A two-dimensional exciton moving across a magnetic field

An electron and a hole with mass ratio m_h/m_e = 3 have pseudomomentum K = 2.5 across a field B = 10, which puts their guiding centres K/B = 0.25 apart. In units with reduced mass and Coulomb coupling 1, their relative motion has H = ½(p + A)² + 9.375(x − 0.25)² + 9.375y² − 1/r, with A = (−2.5y, 2.5x). Enclose E, the lowest level, in the 2D continuum.

Bounds, including intermediate ones, are rounded outwards (lower ones down, upper ones up). Gaps and percentages come from the printed numbers.

Expanded, H = H₀ − 1/r with H₀ = ½p² + 12.5r² − 4.6875x + 2.5L_z + 75/128. Its normal modes have Ω⁴ − 62.5Ω² + 351.5625 = 0, or Ω = 2.5 and 7.5. So its spectrum starts at E₀ = 5.

By the diamagnetic inequality, 0.335(p + A)² − 1/r ≥ −2/0.67. The rest of H is at least 2.620, so E ≥ −0.366. Giving 0.275p² to the attraction puts its level n = 1/2 at −2/0.55. Then H₀ − 0.275p² has Ω⁴ − 35Ω² + 25 = 0, or Ω = 0.8541 and 5.854; and a classical minimum of −0.4028, so it's at least 2.951. Together, E ≥ −0.686. From above, the trial function e^(−λr) with n, m = 1/2, 0 has ⟨H⟩ = 0.5λ² − 2λ + 75/128 + 18.75/λ², and λ = 3.2 gives E ≤ 1.137.

To prove E ≥ ε, show that H − ε has no negative eigenvalue. For a share t of the kinetic energy, write H − ε = [t(p² + λ²)/2 − 1/r] + W. The bracket is diagonal in the Sturmians, which are Coulomb functions with the common exponent λ and ⟨1/r⟩ = 1. Its entries are tλn − 1, with n = radial nodes + |m| + ½, so only the first few are negative. If W ≥ 0, then W ≥ WP(PWP)⁻¹PW for any projector P (Aronszajn), and with P on a few Sturmians that leaves a finite matrix. For one function φ, with w = ⟨s, Wφ⟩ on each Sturmian s, the determinant changes sign, so that one negative eigenvalue is lifted, if ⟨φ, Wφ⟩ + Σw²/(tλn − 1) < 0. Sturmians left out of a table have w = 0.

Take t = 0.405, λ = 4 and ε = 0.42. Then H₀ − 0.2025p² has Ω⁴ − 42.25Ω² + 4761/64 = 0, or Ω = 1.3568 and 6.3568; and a classical minimum of −0.17196, so it's at least 3.6848. That is at least ε + tλ²/2 = 3.66, so W ≥ 0. For the single Sturmian φ with n, m = 1/2, 0, which L_z annihilates,
  Wφ = [1.19/r − 7.8340625 + 12.5r² − 4.6875x]φ.
The table has each operator's element between s and φ at λ = 1. By scaling, w is their sum with the weights −7.8340625/4 ≈ −1.9585, 12.5/4³ ≈ 0.19531 and −4.6875/4² ≈ −0.29297, plus 1.19 for s = φ.
s (n, m) | overlap | r² | x | w | tλn − 1 | w²/(tλn − 1)
1/2, 0 | 1/2 | 3/4 | 0 | 0.3572 | −0.19 | −0.6715
3/2, 0 | −1/2 | −9/4 | 0 | 0.5398 | 1.43 | 0.2038
3/2, 1 | 0 | 0 | 3√2/8 | −0.1554 | 1.43 | 0.01689
3/2, −1 | 0 | 0 | 3√2/8 | −0.1554 | 1.43 | 0.01689
5/2, 0 | 0 | 9/4 | 0 | 0.4394 | 3.05 | 0.06330
5/2, 1 | 0 | 0 | −√6/8 | 0.08970 | 3.05 | 0.0026
5/2, −1 | 0 | 0 | −√6/8 | 0.08970 | 3.05 | 0.0026
7/2, 0 | 0 | −3/4 | 0 | −0.1465 | 4.67 | 0.004596
The last column and ⟨φ, Wφ⟩ = 0.3572 add up to −0.0036 < 0. That lifts the bracket's only negative entry, so E ≥ 0.42.

Now P takes all Sturmians with n ≤ N. The upper bound is Rayleigh–Ritz's in the same shells, with its own λ, and both are checked in interval arithmetic.
N | functions | λ | t | lower | upper | gap/binding | seconds, given λ
1/2 | 1 | 4 | 0.405 | 0.42 | 1.17 | 0.17 | 0.02
3/2 | 4 | 5.5 | 0.247 | 0.527 | 0.71 | 0.041 | 0.02
5/2 | 9 | 4 | 0.396 | 0.545 | 0.609 | 0.014 | 0.02
9/2 | 25 | 6 | 0.2117 | 0.5695 | 0.5729 | 7.7e-4 | 0.03
13/2 | 49 | 8 | 0.1271 | 0.57132 | 0.571545 | 5.1e-5 | 0.05
19/2 | 100 | 8 | 0.1271 | 0.5714887 | 0.57149459 | 1.3e-6 | 0.08
27/2 | 196 | 10 | 0.083 | 0.5714939249 | 0.5714939327 | 1.8e-9 | 0.08
The binding energy obeys 4.4285060673 ≤ E₀ − E ≤ 4.4285060751, and relative gaps use its lower end. The earlier lower bounds fall short of the best upper one by 21% (diamagnetic inequality), 28% (shared kinetic energy) and 3.4% (one-function projection).

Perturbation theory from −2 adds 675/128 at first order, and −24.26 (|m| = 0) and −1.802 (|m| = 1) at second order. Its total, −22.8, is below the best lower bound by 528% of the binding energy.

Keeping only the lowest angular momenta, at N = 13/2 and the same λ, with t searched afresh:
max abs(m) | its weight in ψ at N = 27/2 (uncertified) | lower | upper
0 | 0.9676 | 0.521 | 0.78
1 | 0.0316 | 0.5703 | 0.5778
2 | 7.5e-4 | 0.57130 | 0.57175
3 | 1.9e-5 | 0.57131 | 0.571550
4 | 4.3e-7 | 0.57131 | 0.571545

The best Ritz function's moments (uncertified), with the first trial's in brackets, are ⟨1/r⟩ ≈ 5.60 (6.40), ⟨x²⟩ ≈ 0.0747 (0.0732), ⟨y²⟩ ≈ 0.0635 (0.0732), ⟨x⟩ ≈ 0.0876 (0) and ⟨L_z⟩ ≈ −0.0202 (0).

Varying K/B, which leaves E₀ the same:
K/B | binding at least | at most
0.025 | 4.8112 | 4.8113
0.15 | 4.6745 | 4.6746
0.25 | 4.4285 | 4.4286
0.325 | 4.1690 | 4.1691

The lowest level of H + gx is concave in g, and its slope is the mean ⟨x⟩. So the chords between lower bounds at ±g and E ≤ 0.5714939327 enclose that mean.
g | lower at g | lower at −g | mean ≥ | ≤
1 | 0.6488684391 | 0.4730583968 | 0.077 | 0.099
0.1 | 0.5801524517 | 0.5626252025 | 0.0865 | 0.0887
0.01 | 0.5723692096 | 0.5706165383 | 0.08752 | 0.08774
The exciton's velocity is dE/dK = 1.875·(0.25 − ⟨x⟩), so 0.30423 ≤ dE/dK ≤ 0.30465, against 0.46875 without the field.